Casimir bounds for Fe₁₀Ni₅ as a rectified pentagonal prism

Sites 1, 3, 5, 6, 8, 9, 10, 12, 13, 15 are Fe³⁺ (s = 5/2); sites 2, 4, 7, 11, 14 are Ni²⁺ (s = 1). H = Σ J Sᵢ·Sⱼ over 30 bonds (model values, cm⁻¹):
J = 60 on 1–3, 1–15, 3–12, 5–6, 5–10, 6–8, 8–9, 9–10, 12–13, 13–15
J = 10 on the path 1–2–…–5, 1–7, 2–5, 2–6, 4–10, 4–12, 6–7, 7–8, 7–15, 8–14, 9–11, 9–14, 10–11, 11–12, 11–13, 13–14, 14–15
Bound E₀, the lowest of its 1.5×10¹⁰ energies, by splitting H into solvable pieces.

Bounds are rounded outwards (lower ones down, upper ones up). Gaps, the slack and its shares come from the printed numbers.

If H is a sum of pieces, E₀ is at least the sum of their lowest eigenvalues. S(A) sums the spins on the sites A, so S(A)² = Σ s(s+1) + 2Σ Sᵢ·Sⱼ. Two such spins of sizes a and b, coupled to c (written a ⊗ b → c), have S(A)·S(B) = [c(c+1) − a(a+1) − b(b+1)]/2. Images are under the 20 symmetries generated by (2 7)(3 15)(4 14)(5 8)(9 10)(12 13), (1 3)(4 7)(5 6)(8 10)(11 14)(12 15) and (1 5)(3 6)(4 7)(8 12)(9 13)(10 15)(11 14).

Minimizing each bond, E₀ ≥ −20×10×1×(5/2 + 1) − 10×60×(5/2)×(5/2 + 1) = −5950. That would need S₁·S(2,3,7,15) = −2×3.5 − 2×8.75 = −24.5, below its minimum −20.

A star is a site with some of its neighbours. A linear program shares the couplings among stars:
  10 S₁·S(2,3,15) ≥ −10×(5/2)×(6 + 1) = −175 [20 images]
  10 S₁·S(3,15) ≥ −10×(5/2)×(5 + 1) = −150 [10 images]
Pairs in several pieces get their full J: 6×10 = 60 on 1–3 (and pairs equivalent by symmetry). So E₀ ≥ −20×175 − 10×150 = −5000. No weights do better: ⟨Sᵢ·Sⱼ⟩ = −2.5 on 1–2; −7.5 on 1–3 (and images) obeys all such inequalities at this energy. But it makes S(1,2,3)² = 19.5 + 2×(−2×2.5 − 7.5) = −5.5, below its minimum 0.

Adding triangles:
  25 S₁·S(3,15) ≥ −25×(5/2)×(5 + 1) = −375 [10 images]
  5 S(1,2,3)² ≥ 0 [10 images]
Pairs in several pieces get their full J: 2×25 + 10 = 60 on 1–3 (and pairs equivalent by symmetry). Subtract the squares' s(s+1) terms, 100×8.75 + 50×2 = 975. So E₀ ≥ −10×375 − 975 = −4725. Bicliques such as S(1,6)·S(2,7) gain nothing.

S(A)², S(B)² and S(A)·S(B) commute, so mixed pieces are solvable too, bonded or not:
  −0.4 S(1,2,3)·S(4,13,15) + 0.3 S(1,2,3)² + 0.1 S(4,13,15)² is least at 0 ⊗ 0 → 0: −0.4×0 + 0.3×0 + 0.1×0 = 0 [20 images]
  −1.2 S(1,2,3)·S(11,12,13) + 0.6 S(1,2,3)² + 0.6 S(11,12,13)² is least at 0 ⊗ 0 → 0: −1.2×0 + 0.6×0 + 0.6×0 = 0 [10 images]
  −0.6 S(1,3)·S(4,13,14,15) + 0.2 S(1,3)² + 0.3 S(4,13,14,15)² is least at 5 ⊗ 5 → 10: −0.6×25 + 0.2×30 + 0.3×30 = 0 [20 images]
  −1.6 S(1,3,11)·S(4,13,15) + 0.7 S(1,3,11)² + 0.7 S(4,13,15)² is least at 0 ⊗ 0 → 0: −1.6×0 + 0.7×0 + 0.7×0 = 0 [10 images]
  5.2 S₁·S(2,3,7,15) + 1.3 S(2,3,7,15)² is least at 5/2 ⊗ 5 → 5/2: 5.2×(−15) + 1.3×30 = −39 [10 images]
  22.8 S₁·S(3,15) + 5.9 S(3,15)² is least at 5/2 ⊗ 4 → 3/2: 22.8×(−12.5) + 5.9×20 = −167 [10 images]
  −0.4 S₂·S₄ ≥ −0.4×1×1 = −0.4; likewise S₂·S₇, S₄·S₁₁, S₇·S₁₄ and S₁₁·S₁₄
Pairs in several pieces get their full J: 5.2 + 2.6 + 2×1.2 + 4×0.6 − 0.4 − 0.6 − 1.6 = 10 on 1–2; 2×22.8 + 2×5.2 + 2×1.4 + 2×1.2 + 4×0.6 + 2×0.4 + 2×0.2 − 2×0.4 − 2×0.6 − 1.2 − 1.6 = 60 on 1–3; 2.6 + 1.4 + 0.6 + 0.2 − 2×0.4 − 2×0.6 − 1.2 − 1.6 = 0 on 1–4; 2×1.4 + 2×0.6 + 2×0.2 − 2×0.4 − 2×0.6 − 2×1.2 = 0 on 1–11; 11.8 + 2.6 − 6×0.4 − 6×0.6 − 3×1.2 − 3×1.6 = 0 on 1–12; 2×2.6 − 5×0.4 − 2×1.6 = 0 on 2–4; 4×0.6 − 2×1.2 = 0 on 2–11 (and pairs equivalent by symmetry). Subtract the squares' s(s+1) terms, 232×8.75 + 72×2 = 2174. So E₀ ≥ −10×39 − 10×167 − 5×0.4 − 2174 = −4236.

Any state's mean energy bounds E₀ from above. A collinear state with 3, 5, 7, 9, 13 down frustrates 1–2, 1–15, 2–6, 4–10, 4–12, 6–8, 8–14, 10–11, 11–12, 14–15 and gives −8×375 − 12×25 + 8×25 + 2×375 = −2350. In a coupled state Sᵢ acts as gᵢS(A) (projection theorem), with g = 1 at first. Joining A to B adds the energy K times the product S(A)·S(B), where K = Σ J gᵢgⱼ over the bonds between them:
  Align S(2,14) to 2: g = 1/2.
  Align S(3,13) to 5: g = 1/2.
  Align S(8,11) to 7/2: g = 2/7 for s = 1 and 5/7 for s = 5/2.
  S₁ with S₁₅, 5/2 ⊗ 5/2 → 2: product (6 − 8.75 − 8.75)/2 = −5.75, K = 60, energy −345; g scales by 1/2 and 1/2.
  S(3,13) with S₁₂, 5 ⊗ 5/2 → 5/2: product (8.75 − 30 − 8.75)/2 = −15, K = 2×60×(1/2) = 60, energy −900; g scales by (30 − 15)/8.75 = 12/7 and −5/7.
  S(3,12,13) with S₇, 5/2 ⊗ 1 → 7/2: product (15.75 − 8.75 − 2)/2 = 2.5, K = 0, energy 0; g scales by (8.75 + 2.5)/15.75 = 5/7 and 2/7.
  S₄ with S₁₀, 1 ⊗ 5/2 → 3/2: product (3.75 − 2 − 8.75)/2 = −3.5, K = 10, energy −35; g scales by (2 − 3.5)/3.75 = −2/5 and 7/5.
  S(1,15) with S(3,7,12,13), 2 ⊗ 7/2 → 3/2: product (3.75 − 6 − 15.75)/2 = −9, K = 2×60×(1/2)×(30/49) + 2×10×(2/7)×(1/2) = 1940/49, energy −17460/49; g scales by (6 − 9)/3.75 = −4/5 and 9/5.
  S(4,10) with S₅, 3/2 ⊗ 5/2 → 1: product (2 − 3.75 − 8.75)/2 = −5.25, K = 10×(−2/5) + 60×(7/5) = 80, energy −420; g scales by (3.75 − 5.25)/2 = −3/4 and 7/4.
  S(4,5,10) with S₆, 1 ⊗ 5/2 → 3/2: product (3.75 − 2 − 8.75)/2 = −3.5, K = 60×(7/4) = 105, energy −367.5; g scales by (2 − 3.5)/3.75 = −2/5 and 7/5.
  S(4,5,6,10) with S(8,11), 3/2 ⊗ 7/2 → 2: product (6 − 3.75 − 15.75)/2 = −6.75, K = 60×(5/7)×(7/5) + 10×(2/7)×(21/50) = 61.2, energy −413.1; g scales by (3.75 − 6.75)/6 = −1/2 and 3/2.
  S(4,5,6,8,10,11) with S₉, 2 ⊗ 5/2 → 1/2: product (0.75 − 6 − 8.75)/2 = −7, K = 60×(15/14) + 60×(−21/100) + 10×(3/7) = 1959/35, energy −391.8; g scales by (6 − 7)/0.75 = −4/3 and 7/3.
  S(1,3,7,12,13,15) with S(2,14), 3/2 ⊗ 2 → 1/2: product (0.75 − 3.75 − 6)/2 = −4.5, K = 2×10×(−2/5)×(1/2) + 2×10×(1/2)×(54/49) = 344/49, energy −1548/49; g scales by (3.75 − 4.5)/0.75 = −1 and 2.
  S(1,2,3,7,12,13,14,15) with S(4,5,6,8,9,10,11), 1/2 ⊗ 1/2 → 0: product (0 − 0.75 − 0.75)/2 = −0.75, K = 5988/343, energy −4491/343.
So E₀ ≤ −345 − 900 − 35 − 17460/49 − 420 − 367.5 − 413.1 − 391.8 − 1548/49 − 4491/343 < −3273.4, with S = 0.

method | certified E₀ | relative gap to −3839.8
30 bonds | ≥ −5950.0 | 55%
+ 165 stars | ≥ −5000.0 | 30%
+ 10 triangles | ≥ −4725.0 | 23%
+ 5 bicliques | ≥ −4725.0 | 23%
85 pieces as above | ≥ −4236.0 | 10%
best mixed pieces found on pairs, ≤ 6 connected sites, stars or bicliques (0.2 s) | ≥ −4215.8 | 9.8%
SDP, ⟨O†O⟩ ≥ 0 for O linear in the spins (10 moments, <0.1 s) | ≥ −4505.9 | 17%
SDP, O quadratic (339 moments, 0.6 s) | ≥ −3884.4 | 1.2%
collinear | ≤ −2350.0 | 39%
coupled | ≤ −3273.4 | 15%
matrix-product state (80 multiplets kept, S = 0, 5 s) | ≤ −3839.8 | 0

Uncertified ⟨Sᵢ·Sⱼ⟩, averaged over images, in the matrix-product state (coupled state in brackets): −0.66 (−0.61) on 1–2, −6.18 (−5.25) on 1–3. The last split's slack, −3839.8 + 4236 = 396.2, divides among its pieces by how far their means in that state (from unrounded correlations) exceed their minima:
piece | mean | minimum | share with images
22.8 S₁·S(3,15) + 5.9 S(3,15)² | −155.9 | −167 | 28%
−1.6 S(1,3,11)·S(4,13,15) + 0.7 S(1,3,11)² + 0.7 S(4,13,15)² | 8.4 | 0 | 21%
−1.2 S(1,2,3)·S(11,12,13) + 0.6 S(1,2,3)² + 0.6 S(11,12,13)² | 6.6 | 0 | 17%
−0.6 S(1,3)·S(4,13,14,15) + 0.2 S(1,3)² + 0.3 S(4,13,14,15)² | 2.9 | 0 | 15%
−0.4 S(1,2,3)·S(4,13,15) + 0.3 S(1,2,3)² + 0.1 S(4,13,15)² | 2.4 | 0 | 12%
5.2 S₁·S(2,3,7,15) + 1.3 S(2,3,7,15)² | −36.5 | −39 | 6%
−0.4 S₂·S₄ | 0.4 | −0.4 | 1%